Symmetry sectors of spinless fermions on a graph of five sites and seven bonds

The bonds ⟨ij⟩ are 1–2, 1–3, 2–3, 2–4, 2–5, 3–4, 3–5. N fermions have H = Σ [V nᵢnⱼ − t(cᵢ†cⱼ + cⱼ†cᵢ)]. Enclose the lowest eigenvalue E₀, and find its symmetry, for
  (a) N = 3; t = 1; V = −1
  (b) N = 3; t = 1 on 2–3 and 3 elsewhere; V = −2
  (c) N = 3; t = −1 on 2–3 and 1 elsewhere; V = 3 on 2–3 and 4 elsewhere
  (d) N = 3; t = 1; V = −4

The distance from E₀ to the levels of any other sector is rounded down.

(a) Label each site by its occupation, and order the creation operators by site. A symmetry relabels them, and reordering gives a sign. Split the 10 states by their signs under the site swap (1 4)(2 3) and the site swap (1 4). In a sector, the amplitudes of a few configurations fix the rest, and each row below gives Hψ at one of them.

Sector (+ +), on 11001: one level, −3.

Sector (+ −), on 11100, 11010, 11001: [[−3, −2, −2], [−2, −1, 0], [−1, 0, −1]]. Its characteristic polynomial is x³ + 5x² + x − 3 = (x + 1)(x² + 4x − 3). The lowest root is −2 − √7 ≈ −4.6458.

Sector (− +), on 11100, 11001, 01101: [[−3, −2, 0], [−1, −1, 1], [0, 4, −3]]. Its polynomial is x³ + 7x² + 9x − 9 = (x + 3)(x² + 4x − 3). The lowest root is −2 − √7 ≈ −4.6458.

Sector (− −), on 11010, 11001, 10011: [[−3, 0, 1], [0, −3, −1], [2, −4, 0]]. Its polynomial is x³ + 6x² + 3x − 18 = (x + 3)(x² + 3x − 6). The lowest root is −3/2 − √33/2 ≈ −4.3723.

So E₀ = −2 − √7 ≈ −4.6458, in sectors (+ −) and (− +). Every level of the other sectors is at least 0.27 higher. A bound from the fully symmetric sector alone would have been false.

(b) Split the 10 states by their signs under the site swap (1 4)(2 3) and the site swap (1 4).

Sector (+ +), on 11001: one level, −5.

Sector (+ −), on 11100, 11010, 11001: [[−6, −6, −6], [−6, −3, 0], [−3, 0, −3]]. Its polynomial is x³ + 12x² − 9x − 108 = (x − 3)(x + 3)(x + 12). The lowest root is −12.

Sector (− +), on 11100, 11001, 01101: [[−6, −6, 0], [−3, −3, 3], [0, 12, −6]]. Its polynomial is x³ + 15x² + 18x − 216 = (x − 3)(x + 6)(x + 12). The lowest root is −12.

Sector (− −), on 11010, 11001, 10011: [[−5, 0, 3], [0, −5, −3], [6, −12, 0]]. Its polynomial is x³ + 10x² − 29x − 270 = (x + 5)(x² + 5x − 54). The lowest root is −5/2 − √241/2 ≈ −10.2621.

So E₀ = −12, in sectors (+ −) and (− +). Every level of the other sectors is at least 1.73 higher. A bound from the fully symmetric sector alone would have been false.

(c) Split the 10 states by their signs under the site swap (1 4)(2 3) and the site swap (1 4).

Sector (+ +), on 11001: one level, 9.

Sector (+ −), on 11100, 11010, 11001: [[11, −2, −2], [−2, 7, 0], [−1, 0, 7]]. Each diagonal entry, less the sizes of the rest of its row, gives the start of a Gershgorin disc: 7, 5, 6. So no level is below 5.

Sector (− +), on 11100, 11001, 01101: [[11, −2, 0], [−1, 7, 1], [0, 4, 11]]. Gershgorin's discs start at 9, 5, 7. So no level is below 5.

Sector (− −), on 11010, 11001, 10011: [[9, 0, 1], [0, 9, −1], [2, −4, 0]]. Its polynomial is x³ − 18x² + 75x + 54 = (x − 9)(x² − 9x − 6). The lowest root is 9/2 − √105/2 ≈ −0.6235.

So E₀ = 9/2 − √105/2 ≈ −0.6235, in sector (− −). Every level of the other sectors is at least 5.62 higher. A bound from the fully symmetric sector alone would have been false.

(d) Split the 10 states by their signs under the site swap (1 4)(2 3) and the site swap (1 4).

Sector (+ +), on 11001: one level, −9.

Sector (+ −), on 11100, 11010, 11001: [[−12, −2, −2], [−2, −7, 0], [−1, 0, −7]]. Its polynomial is x³ + 26x² + 211x + 546 = (x + 6)(x + 7)(x + 13). The lowest root is −13.

Sector (− +), on 11100, 11001, 01101: [[−12, −2, 0], [−1, −7, 1], [0, 4, −12]]. Its polynomial is x³ + 31x² + 306x + 936 = (x + 6)(x + 12)(x + 13). The lowest root is −13.

Sector (− −), on 11010, 11001, 10011: [[−9, 0, 1], [0, −9, −1], [2, −4, 0]]. Gershgorin's discs start at −10, −10, −6. So no level is below −10.

So E₀ = −13, in sectors (+ −) and (− +). Every level of the other sectors is at least 3.00 higher. A bound from the fully symmetric sector alone would have been false.